Bosons at fillings 2/3, 3 and 20 of the lowest Landau level, above a metal gate and a contact force

Spinless bosons on the infinite plane are confined to the lowest Landau level, with ν particles per flux quantum. Lengths are in magnetic lengths. A metal plane at distance 3 gives each charge an opposite image. The pair potential is v(r) = 0.5 × (1/r − 1/√(r² + 36)), with transform v̂(k) = 0.5 × 2π(1 − exp(−6k))/k. A contact force adds the pseudopotential V₀ = 1. We bound ε, the least interaction energy per particle less the uniform mean field, in this projected model.

Bounds are rounded outwards: lower ones and their terms down, and upper ones (the trial states' energies) up. Gaps and percentages come from the printed numbers.

The guiding centres Rⱼ have a structure factor s = ⟨|Σⱼ exp(ik·Rⱼ)|²⟩/N ≥ 0, averaged over angles and without the mean density's peak. Write x = k² and [f] = ∫s f exp(−x/2) dx. A particle has on average aₘ = 2ν − 2(−1)ᵐ + [Lₘ] ≥ 0 partners of relative angular momentum m, with Laguerre's Lₘ(x). The statistics make aₘ = 0 for odd m. With U = 1 + v̂/(4π), ε = ε₀ + [U]/2, where ε₀ = −½∫U exp(−x/2) dx = −1.273, rounded down. Since s ≥ 0, any W ≤ U has [W] ≤ [U]. A certificate is a W whose moment the constraints bound from below. Interval arithmetic proves each inequality for all x > 0.

ν = 2/3.
W = 1.15L₀ + 0.01L₁ = 1.16 − 0.01x ≤ U

x | 0.5 | 1 | 2 | 4 | 6 | 10 | 15
U | 1.348 | 1.249 | 1.177 | 1.125 | 1.102 | 1.079 | 1.065
W | 1.155 | 1.150 | 1.140 | 1.120 | 1.100 | 1.060 | 1.010

So [W] = 2.28 − 2.32ν + 1.15a₀, and ε ≥ −1.273 + 0.366 = −0.907.

ν = 3.
W = −0.196L₁ + 0.025L₃ = −0.171 + 0.121x + 0.075x²/2 − 0.025x³/6 ≤ U

x | 0.5 | 1 | 2 | 4 | 7.4 | 10 | 15
U | 1.348 | 1.249 | 1.177 | 1.125 | 1.092 | 1.079 | 1.065
W | −0.102 | −0.017 | 0.188 | 0.646 | 1.089 | 0.622 | −3.981

So [W] = 0.342 + 0.342ν, and ε ≥ −1.273 + 0.684 = −0.589.

ν = 20. Use the same certificate.

So [W] = 0.342 + 0.342ν, and ε ≥ −1.273 + 3.591 = 2.318.

From above, a condensate with one vortex in each cell of area 2π has ε = νΣU(G²) exp(−G²/2), over nonzero reciprocal vectors. The triangular lattice's first shells, of six each, have G² = 4π/√3 times 1, 3 and 4, where U = 1.093, 1.054 and 1.046. The table sums all shells, unrounded.

State | ν = 2/3 | ν = 3 | ν = 20
triangular vortex lattice | 0.12 | 0.53 | 3.49
square vortex lattice | 0.14 | 0.60 | 3.97

Optimized lower bounds follow, first from the pair constraints up to a given m, and last with one group of them left out.

Constraints | ν = 2/3 | ν = 3 | ν = 20 | Time
s ≥ 0 alone | −1.28 | −1.28 | −1.28 | –
m ≤ 1 | −0.91 | −1.28 | −1.28 | 0.03 s
m ≤ 3 | −0.91 | −0.59 | 2.32 | 0.04 s
m ≤ 5 | −0.91 | −0.55 | 2.41 | 0.04 s
m ≤ 7 | −0.91 | −0.55 | 2.41 | 0.05 s
m ≤ 11 | −0.91 | −0.54 | 2.42 | 0.07 s
m ≤ 15 | −0.91 | −0.54 | 2.42 | 0.1 s
m ≤ 19 | −0.91 | −0.54 | 2.42 | 0.1 s
m ≤ 19 without the statistics' zeros | −0.91 | −1.28 | −1.28 | –
m ≤ 19 without aₘ ≥ 0 | −0.99 | −0.58 | 2.38 | –

With gaps relative to |ε₀|:
At ν = 2/3, −0.907 ≤ ε ≤ 0.12 (81%).
At ν = 3, −0.54 ≤ ε ≤ 0.53 (84%).
At ν = 20, 2.42 ≤ ε ≤ 3.49 (84%).

The first amplitudes at the relaxations' optima are uncertified, and 0 means under 0.0005.

m | 0 | 2 | 4 | 6
pseudopotential Vₘ | 1.36 | 0.0935 | 0.0537 | 0.0368
ν = 2/3: aₘ with pair constraints | 0 | 4.84 | 1.55 | 0
in the best trial state | 1.55 | 4.09 | 0 | 5.71
ν = 3: aₘ with pair constraints | 5.35 | 19.71 | 0 | 20.59
in the best trial state | 6.96 | 18.39 | 0 | 25.71
ν = 20: aₘ with pair constraints | 44.77 | 123.97 | 0 | 165.88
in the best trial state | 46.38 | 122.63 | 0 | 171.42